Charge transfer with four strictly correlated electrons on 9 sites of a body-centred cubic lattice

A finite lattice model has four electrons, at most one per site. With coordinates in units of 1/√3, the sites are A (1,0,0), B (1,2,0), C (2,1,1), D (4,1,1), E (3,2,2), F (4,1,3), G (0,3,3), H (2,3,3), J (1,4,4). The Coulomb pair energy 36/r is rounded to w = 36, 31, 22, 19, 18, 14, 14, 13, 12, 11 at squared distances r² = 1, 4/3, 8/3, 11/3, 4, 19/3, 20/3, 8, 9, 32/3. For 0 ≤ x ≤ 0.9 the mean occupations are ρ = A 0.4, B 0.45, C 0.55, D 0.45, E 0.4, F 0.55, G 0.9 − x, H x, J 0.3. A plan is a mixture of configurations (lists of occupied sites) with these means, and V(x) is the least mean repulsion of any plan.

The pair energies are
   B  C  D  E  F  G  H  J
A 31 36 19 18 14 14 14 11
B    36 19 22 14 19 19 14
C       31 36 22 18 22 14
D          36 31 13 18 12
E             36 19 36 18
F                14 22 14
G                   31 36
H                      36

Lower bounds. For a potential u on the sites, let c be the least of repulsion minus summed u over the 126 configurations. Averaging over a plan gives V(x) ≥ c + Σ u_i ρ_i(x), a line of slope u_H − u_G. Each u below is optimal at the stated x, and a configuration that attains c is in brackets.
1. At x = 0, u = (0, 9, 20, 7, 19, 1, 13, 9, 4) has c = 119 − 39 = 80 (ADEG) and Σuρ = 39.25 − 4x, so V ≥ 119.25 − 4x.
2. At x = 0.9, u = (0, 7, 23, 10, 33, 7, 1, 29, 2) has c = 141 − 72 = 69 (ADEH) and Σuρ = 38.85 + 28x, so V ≥ 107.85 + 28x.
3. Lines 1 and 2 cross at x ≈ 0.36, where u = (4, 11, 28, 16, 31, 12, 5, 21, 0) has c = 119 − 56 = 63 (ADEG) and Σuρ = 52.65 + 16x, so V ≥ 115.65 + 16x.
4. Lines 1 and 3 cross at x = 0.18, where u = (0, 9, 24, 11, 25, 7, 13, 15, 4) has c = 119 − 49 = 70 (ADEG) and Σuρ = 48.95 + 2x, so V ≥ 118.95 + 2x.
5. Lines 2 and 3 cross at x = 0.65, where u = (4, 11, 28, 15, 37, 11, 5, 27, 0) has c = 119 − 61 = 58 (ADEG) and Σuρ = 54.05 + 22x, so V ≥ 112.05 + 22x.
6. Lines 3 and 4 cross at x ≈ 0.24, where u = (6, 15, 30, 17, 31, 13, 9, 21, 0) has c = 119 − 63 = 56 (ADEG) and Σuρ = 60.95 + 12x, so V ≥ 116.95 + 12x.
7. Lines 3 and 6 cross at x ≈ 0.33, where u = (4, 13, 28, 16, 31, 12, 7, 21, 0) has c = 119 − 58 = 61 (ADEG) and Σuρ = 55.35 + 14x, so V ≥ 116.35 + 14x.

Upper bounds. At both ends, and wherever the highest line changes, a plan attains it:
x = 0: 0.4 ADEG + 0.3 BCFG + 0.15 CFGJ + 0.1 BCFJ + 0.05 BDGJ costs 0.4·119 + 0.3·123 + 0.15·118 + 0.1·114 + 0.05·113 = 119.25.
Lines 1 and 4, x = 0.3/6 = 0.05: 0.35 ADEG + 0.25 BCFG + 0.15 BCFJ + 0.15 CFGJ + 0.05 ADGH + 0.05 BDEG costs 0.35·119 + 0.25·123 + 0.15·114 + 0.15·118 + 0.05·109 + 0.05·128 = 119.05.
Lines 4 and 6, x = 2/10 = 0.2: 0.35 ADEG + 0.3 BCFJ + 0.15 CFGH + 0.1 BCFG + 0.05 ADGH + 0.05 BDEG costs 0.35·119 + 0.3·114 + 0.15·129 + 0.1·123 + 0.05·109 + 0.05·128 = 119.35.
Lines 6 and 7, x = 0.6/2 = 0.3: 0.35 ADEG + 0.3 BCFJ + 0.15 CFGH + 0.1 BCFH + 0.05 ADGH + 0.05 BDEG costs 0.35·119 + 0.3·114 + 0.15·129 + 0.1·135 + 0.05·109 + 0.05·128 = 120.55.
Lines 7 and 3, x = 0.7/2 = 0.35: 0.35 ADEG + 0.25 BCFJ + 0.15 BCFH + 0.15 CFGH + 0.05 ADGH + 0.05 BDEJ costs 0.35·119 + 0.25·114 + 0.15·135 + 0.15·129 + 0.05·109 + 0.05·121 = 121.25.
Lines 3 and 5, x = 3.6/6 = 0.6: 0.4 BCFH + 0.25 ADEJ + 0.15 CFGH + 0.1 ADEG + 0.05 ADGH + 0.05 BDEJ costs 0.4·135 + 0.25·114 + 0.15·129 + 0.1·119 + 0.05·109 + 0.05·121 = 125.25.
Lines 5 and 2, x = 4.2/6 = 0.7: 0.4 BCFH + 0.25 ADEJ + 0.15 CFGH + 0.1 ADEH + 0.05 ADGH + 0.05 BDEJ costs 0.4·135 + 0.25·114 + 0.15·129 + 0.1·141 + 0.05·109 + 0.05·121 = 127.45.
x = 0.9: 0.4 BCFH + 0.3 ADEH + 0.1 CDHJ + 0.05 ADHJ + 0.05 AEFJ + 0.05 BEFJ + 0.05 CFHJ costs 0.4·135 + 0.3·141 + 0.1·133 + 0.05·110 + 0.05·111 + 0.05·118 + 0.05·130 = 133.05.
Mixing neighbouring plans attains it in between, so V is exact throughout. Its greatest sag below its end-to-end chord is 3.37, and relative to that the largest gap was 105% with 2 lines, 23% with 3, 11% with 4 or 5 and 1.5% with 6.

At a kink two potentials are optimal, so their difference stops a combination of counts n from fluctuating:
x | slope | in every optimal plan
0.05 | −4 → 2 | 3n(EFH) + 2n(CD) = 5
0.2 | 2 → 12 | n(GJ) = 1
0.3 | 12 → 14 | 2n(EHJ) + n(DF) = 3
0.35 | 14 → 16 | n(BG) = 1
0.6 | 16 → 22 | 6n(EH) − n(DF) = 5
0.7 | 22 → 28 | 6n(HJ) − n(CD) = 5
For any bias b between 2 and 12, V(x) − bx is least at x = 0.2.